The transverse-field Ising model on a ring of 4 diamonds, at Γ = 0.5

With Pauli matrices on 12 sites, H = C − Γ Σ Xᵢ and C = Σ J ZᵢZⱼ over 20 bonds:
J = 1 on the path 1–2–…–12, 1–3, 1–11, 1–12, 2–4, 4–6, 5–7, 7–9, 8–10, 10–12
Bound the lowest energy E₀.

Bounds are rounded outwards (lower ones down, upper ones up), and the values g(b) are rounded down before they are summed. Errors come from the printed bounds.

C is least, −12, in 2 configurations, such as {1,4,7,10} down, which frustrates 2–3, 5–6, 8–9, 11–12. So −12 − 12×0.5 = −18 ≤ E₀ ≤ −12. Give each site half of its bonds' energy, of size at most ½Σ|J|. Xᵢ anticommutes with that, so E₀ ≥ −8×√(0.5² + 1.5²) − 4×√(0.5² + 2²) ≥ −20.896. That ignores frustration. Sharing out only 0.2C, and bounding the rest by C's minimum, E₀ ≥ −0.8×12 − 8×√(0.5² + 0.3²) − 4×√(0.5² + 0.4²) ≥ −16.827.

No off-diagonal element is positive, so E₀ ≥ min Hψ/ψ over configurations, for any ψ > 0 (Barta). Take ψ = r^(C/2) with r = 0.6. If flipping site i raises C by 2bᵢ, then Hψ/ψ = Σ g(bᵢ) with g(b) = −b/2 − 0.5×0.6ᵇ, which is at least −2.065 at b = 4, −1.608 at 3, −1.18 at 2, −0.8 at 1, −0.5 at 0, −0.334 at −1, −0.389 at −2, −0.815 at −3, −1.859 at −4. The worst configuration at each value of C:
C | configurations | down spins of the worst | Hψ/ψ
−12 | 2 | {1,4,7,10} | 4g(4) + 8g(1) ≥ −14.66
−10 | 16 | {1,2,4,7,10} | 2g(4) + g(3) + 2g(2) + 6g(1) + g(−1) ≥ −13.232
−8 | 96 | {1,2,4,5,7,10} | g(4) + 2g(3) + 2g(2) + 4g(1) + g(0) + 2g(−1) ≥ −12.009
−6 | 352 | {1,4,7,8} | 2g(4) + g(2) + 6g(1) + 2g(−1) + g(−2) ≥ −11.167
−4 | 696 | {1,4,7} | 3g(4) + 4g(1) + 4g(−1) + g(−4) ≥ −12.59
−2 | 752 | {1,2,4,7} | g(4) + g(3) + 2g(2) + 2g(1) + 5g(−1) + g(−4) ≥ −11.162
0 | 576 | {2,5,6,8} | 2g(3) + 2g(2) + 2g(1) + 2g(−1) + 2g(−2) + 2g(−3) ≥ −10.252
2 | 576 | {1,4,5} | g(4) + g(2) + 4g(1) + 2g(−1) + g(−2) + 2g(−3) + g(−4) ≥ −10.991
4 | 524 | {1,4} | 2g(4) + 2g(1) + 4g(−1) + 2g(−3) + 2g(−4) ≥ −12.414
6 | 240 | {1,2,4} | g(3) + 2g(2) + 5g(−1) + 2g(−3) + 2g(−4) ≥ −10.986
8 | 96 | {2,5} | 2g(3) + g(0) + 2g(−1) + 2g(−2) + 4g(−3) + g(−4) ≥ −10.281
10 | 96 | {1,2} | g(2) + 2g(1) + 2g(−1) + g(−2) + 4g(−3) + 2g(−4) ≥ −10.815
12 | 56 | {1} | g(4) + 4g(−1) + 4g(−3) + 3g(−4) ≥ −12.238
14 | 16 | {2} | g(3) + g(−1) + 2g(−2) + 6g(−3) + 2g(−4) ≥ −11.328
20 | 2 | {} | 8g(−3) + 4g(−4) ≥ −13.956
So Barta's bound is E₀ ≥ −14.66.

The eigenvector certifies −13.07045 ≤ E₀ ≤ −13.07044. It has mean X ≈ 0.34, and weight ≈ 0.64 on the 2 minima of C. Optimized Barta and Rayleigh bounds, with sizes counted after symmetry, and errors from that upper end relative to the 1.07044 that it gains below −12:
  log ψ ∝ C (1 parameter): −14.640 (147%) and −12.816 (24%)
  a weight per bond (2 parameters): −13.379 (29%) and −12.852 (20%)
  + ZᵢZⱼ at distance 2 (4 parameters): −13.190 (11%) and −12.998 (6.8%)
  + all ZᵢZⱼ (7 parameters): −13.156 (8.0%) and −13.037 (3.1%)
  + any function of each bᵢ (10 parameters): −13.086 (1.5%) and −13.058 (1.2%)
Minimizing ⟨H⟩ subject only to ⟨O†O⟩ ≥ 0 needs no enumeration. It gives −13.382 (29%; 23 moments) with O spanned by 1 and single Paulis, −13.308 (22%; 44 moments) with bond ZZ too and −13.0767 (0.58%; 222 moments, 0.5 s) with all bond strings.

The two simple lower bounds at other fields, each retuned, with wC shared out among the sites and the rest bounded by C's minimum:
Γ | w | anticommutation ≥ | r | Barta ≥ | E₀ ≤
0.25 | 0.1 | −14.42 | 0.496 | −13.06 | −12.27
1 | 0.45 | −21.64 | 0.707 | −18.66 | −15.98
3 | 1 | −41.26 | 0.8617 | −39.30 | −37.41
10 | 1 | −121.69 | 0.9526 | −121.15 | −120.47